Certified bond orders and spin correlations of a C₁₂H₁₂ non-Kekulé diradical with one hexagon in the Pariser–Parr–Pople model

The molecule is C₁₂H₁₂, with the SMILES [CH2]C(=C)C([CH2])=Cc1ccccc1. Its 12 carbons, numbered in that order, have one π orbital each, and the 12 bonds are 1–2–3, 4–5, 6–7–…–12, 2–4, 4–6 and 7–12. The Hamiltonian is H = −t Σ hᵢⱼ + U Σ nᵢ↑nᵢ↓ + Σ Vᵢⱼ(nᵢ − 1)(nⱼ − 1), where hᵢⱼ = Σσ (c†ᵢσ cⱼσ + h.c.) hops along a bond. Here t = 2.4 eV and U = 11.13 eV. The geometry is idealized as flat, with bonds of 1.4 Å, regular rings, radial bonds from the rings and 120° angles in the chains; 1–2–4–5, 2–4–6–7 and 4–6–7–12 are trans. The last sum has each pair of atoms once. At r Å apart, Vᵢⱼ is the Mataga–Nishimoto form U/(1 + Ur/14.4) rounded to 0.01 eV, which at the shortest distances gives 5.35 eV at 1.40 Å, 3.87 eV at 2.425 Å and 3.52 eV at 2.80 Å.

Consider the lowest state of this finite lattice model with 12 π electrons and total spin S = Sᶻ = 0, or the equal mixture if there are several. We bound its expectation values of 12 local operators X, such as h₁₁,₁₂, n₁↑n₁↓ and S₄·S₅. A bond's order is ⟨hᵢⱼ⟩/2.

Bounds are rounded outwards (lower ones down, upper ones up, after a tiny safety margin that can shift even round values). Ratios and percentages come from the printed numbers.

The Hückel levels are ±5.308, ±4.619, ±3.113, ±2.400, ±2.039 and 0 (twice) eV, so 12 free electrons leave an open shell, with two in the two orbitals at 0 eV. A Lanczos vector of spin 0 over 853,776 determinants shows that the lowest singlet has ⟨H⟩ ≤ −21.3995 eV, against −19.2551 eV for the best determinant found, a correlation energy of 2.1444 eV. So that singlet's ⟨X⟩ lies between the least and greatest values over all moments that obey its ceiling on ⟨H⟩, make ⟨A†B⟩ a positive semidefinite matrix, and have ⟨A†Z⟩ = 0 for Z = Σnᵢ − 12 and the total Sᶻ and S⁺. They are also invariant under spin rotations and particle–hole conjugation. A and B run over 1, cᵢσ, nᵢ, nᵢ↑nᵢ↓, cᵢ↑cᵢ↓ and the spins Sᵢ and the families below, together with adjoints, spin-rotated images and i ↔ j.

level | added | moments | ⟨H⟩ ≥ | room under the ceiling | room/correlation energy | seconds for all X
1 | nᵢ↓cᵢ↑ on the 12 atoms | 408 | −25.3298 | 3.9303 | 183% | 3.9
2 | c†ᵢσ cⱼσ′ and cᵢσ cⱼσ′ on the 12 bonds | 879 | −23.2830 | 1.8835 | 88% | 18
3 | Sᶻᵢcⱼ↑ + S⁻ᵢcⱼ↓ on the 12 bonds; nᵢcⱼ↑ on the 12 bonds | 1767 | −22.1605 | 0.7610 | 35% | 100
4 | stationarity conditions, ⟨[H, A†B]⟩ = 0, true of any eigenstate, for A and B of the form cᵢ↑ or nᵢ↓cᵢ↑ | 1899 | −22.1605 | 0.7610 | 35% | 130

Each end of each interval on ⟨X⟩ has its own verified certificate.

X | level 1 | level 2 | level 3 | level 4 | trial state
h₁₂ | [−0.77, 2.01] | [−0.17, 1.96] | [0.271, 1.807] | [0.271, 1.807] | 1.161
h₂₃ | [−0.77, 2.01] | [−0.17, 1.96] | [0.271, 1.808] | [0.271, 1.808] | 1.162
h₂₄ | [−0.82, 1.86] | [−0.31, 1.65] | [0.061, 1.351] | [0.061, 1.351] | 0.668
h₄₅ | [−0.74, 2.01] | [−0.09, 1.96] | [0.349, 1.824] | [0.349, 1.824] | 1.239
h₄₆ | [−0.80, 2.00] | [−0.17, 1.87] | [0.235, 1.687] | [0.235, 1.687] | 1.041
h₁₁,₁₂ | [−0.60, 2.01] | [0.15, 1.93] | [0.528, 1.777] | [0.528, 1.777] | 1.247
h₁₁,₁₂ − h₂₄ | [−1.72, 2.44] | [−0.93, 1.82] | [−0.436, 1.404] | [−0.436, 1.404] | 0.579
n₁↑n₁↓ | [−0.01, 0.49] | [−0.01, 0.35] | [0.006, 0.227] | [0.006, 0.227] | 0.086
n₇↑n₇↓ | [0.00, 0.46] | [0.03, 0.38] | [0.075, 0.302] | [0.075, 0.302] | 0.179
S₁·S₃ | [−0.75, 0.75] | [−0.66, 0.70] | [−0.454, 0.590] | [−0.454, 0.590] | 0.169
S₂·S₄ | [−0.71, 0.71] | [−0.56, 0.26] | [−0.369, 0.117] | [−0.369, 0.117] | −0.095
S₄·S₅ | [−0.75, 0.75] | [−0.69, 0.26] | [−0.588, 0.044] | [−0.588, 0.044] | −0.327

No level proves that bond 11–12 has a higher order than 2–4 or that the spins on atoms 1 and 3 are ferromagnetically correlated, as in the trial state. Subtracting level 4's intervals of h₁₁,₁₂ and h₂₄ would give [−0.823, 1.716], 1.38 times as wide as bounding the difference itself. Stationarity narrows no interval at these digits.

A worse trial state raises the ceiling. At level 3 the interval for h₂₄ then grows like this:

ceiling raised by | room | interval | width/√room
0 | 0.7610 | [0.061, 1.351] | 1.5
0.8 | 1.5610 | [−0.238, 1.575] | 1.5
2 | 2.7610 | [−0.565, 1.777] | 1.4
10 | 10.7610 | [−1.733, 2.001] | 1.1

From the first row to the third, the width goes as the room to the power 0.46, near the ½ expected if the least energy at fixed ⟨X⟩ is quadratic in ⟨X⟩.